Order of two Bloch levels at k = (0, 0, 1) in a body-centred orthorhombic lattice with space group Immm

A particle in the infinite continuum has H = −∇² + V, with

V = −1.5 C₁ + 0.8 C₂ − 0.6 C₃
C₁ = cos x cos z
C₂ = cos 2z
C₃ = cos x cos y

The coordinates are the phases bᵢ·r of the conventional cell's reciprocal basis, so ∇² = ∂x² + 1.5∂y² + 0.5∂z², with energies in units of ħ²b₁²/2m. Reciprocal vectors G = (h, j, l) have integer entries with h + j + l even, and |G|² = h² + 1.5j² + 0.5l².

At Bloch vector k = (0, 0, 1), sector A is even under (x, y, z) → (x, −y, z) and (−x, y, z), and odd under (−x, y, −z). Sector B is even under (−x, y, z), (x, y, −z) and (−x, −y, z). Bound their lowest levels, E_A and E_B, and Δ = E_B − E_A.

Bounds are rounded outwards (lower ones down, upper ones up). Percentages, and bounds on Δ for this V, come from the printed numbers.

Term by term V ≥ −(1.5×1 + 0.8×1 + 0.6×1) = −2.9, and subdividing the cell proves V ≥ v = −1.76.

Sector A has symmetrized waves of kinetic energy 0.5, 3, 3, …, of which nine are needed.

function | kinetic energy t | mean square
f₁ = sin z | 0.5 | 1/2
f₂ = cos x cos y sin z | 3 | 1/8
f₃ = cos x sin 2z | 3 | 1/4
f₄ = cos y sin 2z | 3.5 | 1/4
f₅ = cos 2x sin z | 4.5 | 1/4
f₆ = sin 3z | 4.5 | 1/2
f₇ = cos 2x cos y sin 2z | 7.5 | 1/8
f₈ = cos 2x sin 3z | 8.5 | 1/4
f₉ = cos x sin 4z | 9 | 1/4

C₁f₁ = (1/2) f₃
C₂f₁ = −(1/2) f₁ + (1/2) f₆
C₃f₁ = f₂
Vf₁ = −0.4 f₁ − 0.6 f₂ − 0.75 f₃ + 0.4 f₆
C₁f₃ = (1/4) f₁ + (1/4) f₅ + (1/4) f₆ + (1/4) f₈
C₂f₃ = (1/2) f₉
C₃f₃ = (1/2) f₄ + (1/2) f₇
Vf₃ = −0.375 f₁ − 0.3 f₄ − 0.375 f₅ − 0.375 f₆ − 0.3 f₇ − 0.375 f₈ + 0.4 f₉

So f₁ has energy θ = 0.5 − 0.4 = 0.1, and squared couplings (after normalization) w₂ = 0.6²/4 = 0.09, w₃ = 0.75²/2 = 0.28125 and w₆ = 0.4² = 0.16. Orthogonal to f₁ and f₃, H ≥ t + v ≥ 3 − 1.76 = 1.24. So E = −0.097 is a lower bound if the Schur complement of H − E on f₁ and f₃ is nonnegative. Each other function lowers that by at most the product of its couplings over t + v − E, which leaves 1/2 × [[a, b], [b, c]], with
a = 0.197 − 0.09/1.337 − 0.16/2.837 ≥ 0.0732
c = 1.5485 − 0.045/1.837 − 0.2109375/2.837 − 0.0225/5.837 − 0.0703125/6.837 − 0.08/7.337 ≥ 1.4246
|b| = |−0.375 + 0.15/2.837| ≤ 0.3222
As a > 0 and ac ≥ b², E_A ≥ −0.097. From above, f₁ + u f₃ has energy (0.1 − 0.75 u + 1.5 u²)/(1 + 0.5 u²), and u = 0.25 gives E_A ≤ 0.007.

Sector B starts at t = 0.5, 1, 1.5, …, of which eight are needed.

function | t | mean square
g₁ = cos z | 0.5 | 1/2
g₂ = cos x | 1 | 1/2
g₃ = cos y | 1.5 | 1/2
g₄ = cos x cos y cos z | 3 | 1/8
g₅ = cos x cos 2z | 3 | 1/4
g₆ = cos 2x cos z | 4.5 | 1/4
g₇ = cos 3z | 4.5 | 1/2
g₈ = cos 2x cos y | 5.5 | 1/4

C₁g₁ = (1/2) g₂ + (1/2) g₅
C₂g₁ = (1/2) g₁ + (1/2) g₇
C₃g₁ = g₄
Vg₁ = 0.4 g₁ − 0.75 g₂ − 0.6 g₄ − 0.75 g₅ + 0.4 g₇
C₁g₂ = (1/2) g₁ + (1/2) g₆
C₂g₂ = g₅
C₃g₂ = (1/2) g₃ + (1/2) g₈
Vg₂ = −0.75 g₁ − 0.3 g₃ + 0.8 g₅ − 0.75 g₆ − 0.3 g₈

Here θ = 0.5 + 0.4 = 0.9, and w₂ = 0.75² = 0.5625, w₄ = 0.6²/4 = 0.09, w₅ = 0.75²/2 = 0.28125 and w₇ = 0.4² = 0.16. Keeping g₁ and g₂, with E = −0.38 below 1.5 − 1.76:
a = 1.28 − 0.37125/1.62 − 0.16/3.12 ≥ 0.999
c = 1.38 − 0.09/0.12 − 0.32/1.62 − 0.28125/3.12 − 0.045/4.12 ≥ 0.331
|b| = |−0.75 + 0.3/1.62| ≤ 0.565
As a > 0 and ac ≥ b², E_B ≥ −0.38. From above, g₁ + u g₂ has energy (0.9 − 1.5 u + u²)/(1 + u²), and u = 0.94 gives E_B ≤ 0.20.

So far −0.387 ≤ Δ ≤ 0.297, which leaves the order open. Now let P project on a sector's n functions of least kinetic energy, listed above or not. Ritz's upper bound ignores the rest. Schur's lower bound keeps the couplings to them, but lowers V to −1.76 among them. Aronszajn's lowers W = V + 1.76 ≥ 0 to WP(PWP)⁻¹PW, and also bounds the second level, which Temple's inequality needs.

sector | n | Ritz (upper) | Schur | Aronszajn | Temple | (upper − best lower)/splitting | time
A | 1 | 0.10 | −0.22 | −0.16 | −0.37 | 208% | 5 ms
A | 3 | −0.027 | −0.073 | −0.069 | −0.102 | 34% | 6 ms
A | 7 | −0.0527 | −0.0564 | −0.0562 | −0.0627 | 2.8% | 5 ms
A | 17 | −0.055402 | −0.055459 | −0.055459 | −0.055675 | 0.046% | 5 ms
A | 39 | −0.05545152 | −0.05545157 | −0.05545157 | −0.05545191 | 4.0×10⁻⁵% | 7 ms
B | 1 | 0.90 | −1.08 | −0.83 | no bound | 1382% | 5 ms
B | 3 | 0.17 | −0.05 | 0.01 | −0.45 | 128% | 6 ms
B | 8 | 0.080 | 0.065 | 0.066 | 0.023 | 11% | 5 ms
B | 18 | 0.07006 | 0.06969 | 0.06971 | 0.06683 | 0.28% | 5 ms
B | 41 | 0.06975688 | 0.06975662 | 0.06975662 | 0.06975218 | 0.00021% | 8 ms

Hence 0.12520814 ≤ Δ ≤ 0.12520845, and A is lower. Among all the levels at this k (uncertified), E_A is band 1 and E_B is band 2.

First-order perturbation theory gives Δ = 0.8. Second order gives 0.1 − 0.37125/2.5 − 0.16/4 ≈ −0.0885 for A, which is provably too low, by about 26% of |Δ|. For B it gives 0.9 − 0.5625/0.5 − 0.37125/2.5 − 0.16/4 ≈ −0.4135, which is provably too low, by about 386% of |Δ|.

With λV in place of V, the two unrounded second-order sums predict Δ ≈ 0.8 λ − 1.125 λ².

λ | predicted | certified Δ
−1 | −1.93 | [−1.28, −1.27]
0.25 | 0.130 | [0.129, 0.130]
0.5 | 0.119 | [0.158, 0.159]
1 | −0.325 | [0.125, 0.126]
2 | −2.90 | [0.000094, 0.000095]
4 | −14.8 | [−0.157, −0.156]

By continuity the two levels cross between λ = 2 and 4.